A particle in a polyomino of 19 squares

· A B C · ·
D E F G H ·
I J K L M N
O P Q R S ·

A to S are unit squares. Bound the lowest eigenvalue λ of the continuum −∇² in the lettered region, with ψ = 0 on its walls. Where is the coarse lower bound's slack?

Bounds are rounded outwards (lower ones down, upper ones up). Gaps come from the printed bounds.

Enlarging the region lowers λ, so the enclosing 6×4 box gives λ ≥ π²(1/36 + 1/16) ≥ 0.8910. Rounding it into a disc of the same area 19 also lowers it (Faber–Krahn), so λ ≥ 2.4048²π/19 ≥ 0.9562. Along a wall-to-wall chord of length ℓ, the kinetic energy is at least π²/ℓ² per unit probability. Summed over the axis-parallel chords through a point, 1/ℓ² is 1/36 + 1/16 = 13/144 in J, K and L; 1/25 + 1/16 = 41/400 in E, F, G, P, Q and R; 1/36 + 1/9 = 5/36 in I and M; 1/25 + 1/9 = 34/225 in D, H, O and S; 1/16 + 1/9 = 25/144 in A, B and C; 1/36 + 1 = 37/36 in N. So λ ≥ 13π²/144 ≥ 0.8910.

The inscribed 5×3 rectangle DEFGHIJKLMOPQRS gives λ ≤ 34π²/225 ≤ 1.492. A better trial state mixes the normalized ground states of two rectangles, each extended by zero: u₁ on DEFGHIJKLMOPQRS (5×3, level 1.492) and u₂ on ABCEFGJKLPQR (3×4, level 1.714). Where they overlap, (∫uᵢuⱼ, ∫∇uᵢ·∇uⱼ) is (0.807, 0.817) for u₁u₂. These are rounded to the safe side, and ψ = 10u₁ + 7u₂ has ∫ψ² ≥ 261.98 and ∫|∇ψ|² ≤ 347.566, so λ ≤ 1.327.

Hersch's method gives each shared edge its own number p, and adds p∫ψ² over that edge to the energy on one side and −p∫ψ² on the other, which changes nothing in total. Each square then separates into intervals with these Robin coefficients at their ends (∞ at walls), and λ is at least the lowest square's level. The table gives each interval's two coefficients and its ground state, with rounded constants and coordinates measured within the square, and adds up the exact levels, each rounded down.

square | x ends: ground state | y ends: ground state | level ≥
A | (∞, −0.34): sin(1.32x) | (−1.2, ∞): sinh(0.790(1−y)) | 1.738 − 0.625 = 1.113
B | (0.34, 0.31): cos(0.785x − 0.41) | (−0.83, ∞): sin(0.702(1−y)) | 0.616 + 0.492 = 1.108
C | (−0.31, ∞): sin(1.34(1−x)) | (−1.22, ∞): sinh(0.831(1−y)) | 1.806 − 0.690 = 1.116
D | (∞, −1.31): sinh(0.995x) | (−0.17, ∞): sin(1.45(1−y)) | −0.990 + 2.115 = 1.125
E | (1.31, −0.31): sin(0.665x + 0.47) | (−0.13, 1.2): cos(0.816y + 0.16) | 0.442 + 0.665 = 1.107
F | (0.31, 0.27): cos(0.743x − 0.40) | (−0.08, 0.83): cos(0.737y + 0.11) | 0.552 + 0.542 = 1.094
G | (−0.27, 1.16): sin(0.665(1−x) + 0.52) | (−0.14, 1.22): sin(0.813(1−y) + 0.59) | 0.441 + 0.660 = 1.101
H | (−1.16, ∞): sinh(0.704(1−x)) | (−0.39, ∞): sin(1.27(1−y)) | −0.496 + 1.622 = 1.126
I | (∞, −0.89): sin(0.568x) | (0.73, 0.17): cos(0.882y − 0.69) | 0.322 + 0.777 = 1.099
J | (0.89, −0.24): cos(0.598x − 0.98) | (0.74, 0.13): cos(0.860y − 0.71) | 0.357 + 0.740 = 1.097
K | (0.24, 0.19): cos(0.644x − 0.36) | (0.74, 0.08): cos(0.827y − 0.73) | 0.414 + 0.683 = 1.097
L | (−0.19, 0.76): cos(0.597x + 0.31) | (0.73, 0.14): cos(0.863y − 0.70) | 0.356 + 0.744 = 1.100
M | (−0.76, 2.97): sinh(0.165(1−x) + 0.056) | (0.92, 0.39): cos(1.06y − 0.71) | −0.028 + 1.132 = 1.104
N | (−2.97, ∞): sinh(2.95(1−x)) | (∞, ∞): sin(πy) | −8.726 + 9.869 = 1.143
O | (∞, −0.88): sin(0.593x) | (∞, −0.73): sin(0.876y) | 0.351 + 0.767 = 1.118
P | (0.88, −0.22): cos(0.617x − 0.96) | (∞, −0.74): sin(0.861y) | 0.380 + 0.740 = 1.120
Q | (0.22, 0.17): cos(0.614x − 0.34) | (∞, −0.74): sin(0.861y) | 0.377 + 0.740 = 1.117
R | (−0.17, 0.69): cos(0.585x + 0.28) | (∞, −0.73): sin(0.876y) | 0.342 + 0.767 = 1.109
S | (−0.69, ∞): sin(0.935(1−x)) | (∞, −0.92): sin(0.486y) | 0.874 + 0.236 = 1.110

Hence λ ≥ 1.094, set by F. Subdividing tightens this. Each row below uses the optimal p on its grid for the lower bound, and Rayleigh–Ritz with piecewise biquadratic functions for the upper one. Graded parts grow as 1:3:5:… from both ends.

parts per side | numbers p | functions | lower | upper | gap/upper | time
1 | 28 | 57 | 1.102 | 1.147 | 3.9% | 8 ms
2 equal | 132 | 265 | 1.118 | 1.142 | 2.1% | 20 ms
4 equal | 568 | 1137 | 1.129 | 1.141 | 1.1% | 60 ms
8 equal | 2352 | 4705 | 1.1345 | 1.1394 | 0.43% | 0.3 s
8 graded | 2352 | 4705 | 1.1364 | 1.1390 | 0.23% | 0.3 s
16 graded | 9568 | 19137 | 1.13812 | 1.13885 | 0.064% | 1.6 s

The certificate's 1.094 closes 75% of the gap between Faber–Krahn's 0.9562 and the upper bound 1.13885.

With undivided squares, the best p makes all 19 levels equal, and their Lagrange multipliers act as probabilities. On the best trial state the 19 inequalities have a total slack of 1.13885 − 1.102 ≈ 0.037. The shares, uncertified, are:

square | multiplier | trial probability | slack
K | 17.7% | 18.7% | 0.2%
F | 15.9% | 15.9% | 1.4%
L | 12.3% | 12.5% | 1.2%
J | 11.2% | 11.6% | 0.7%
G | 9.6% | 9.0% | 33.1%
E | 8.9% | 8.6% | 29.1%
Q | 4.2% | 4.5% | <0.1%
R | 3.0% | 3.1% | 0.3%
B | 3.3% | 3.0% | 0.6%
P | 2.7% | 2.9% | <0.1%
M | 3.1% | 2.7% | 11.7%
I | 2.0% | 2.0% | 0.4%
C | 1.3% | 1.2% | 4.6%
A | 1.2% | 1.1% | 4.2%
H | 1.3% | 1.1% | 6.4%
D | 1.0% | 1.0% | 4.3%
S | 0.7% | 0.6% | 0.8%
O | 0.5% | 0.5% | <0.1%
N | 0.1% | <0.1% | 1.0%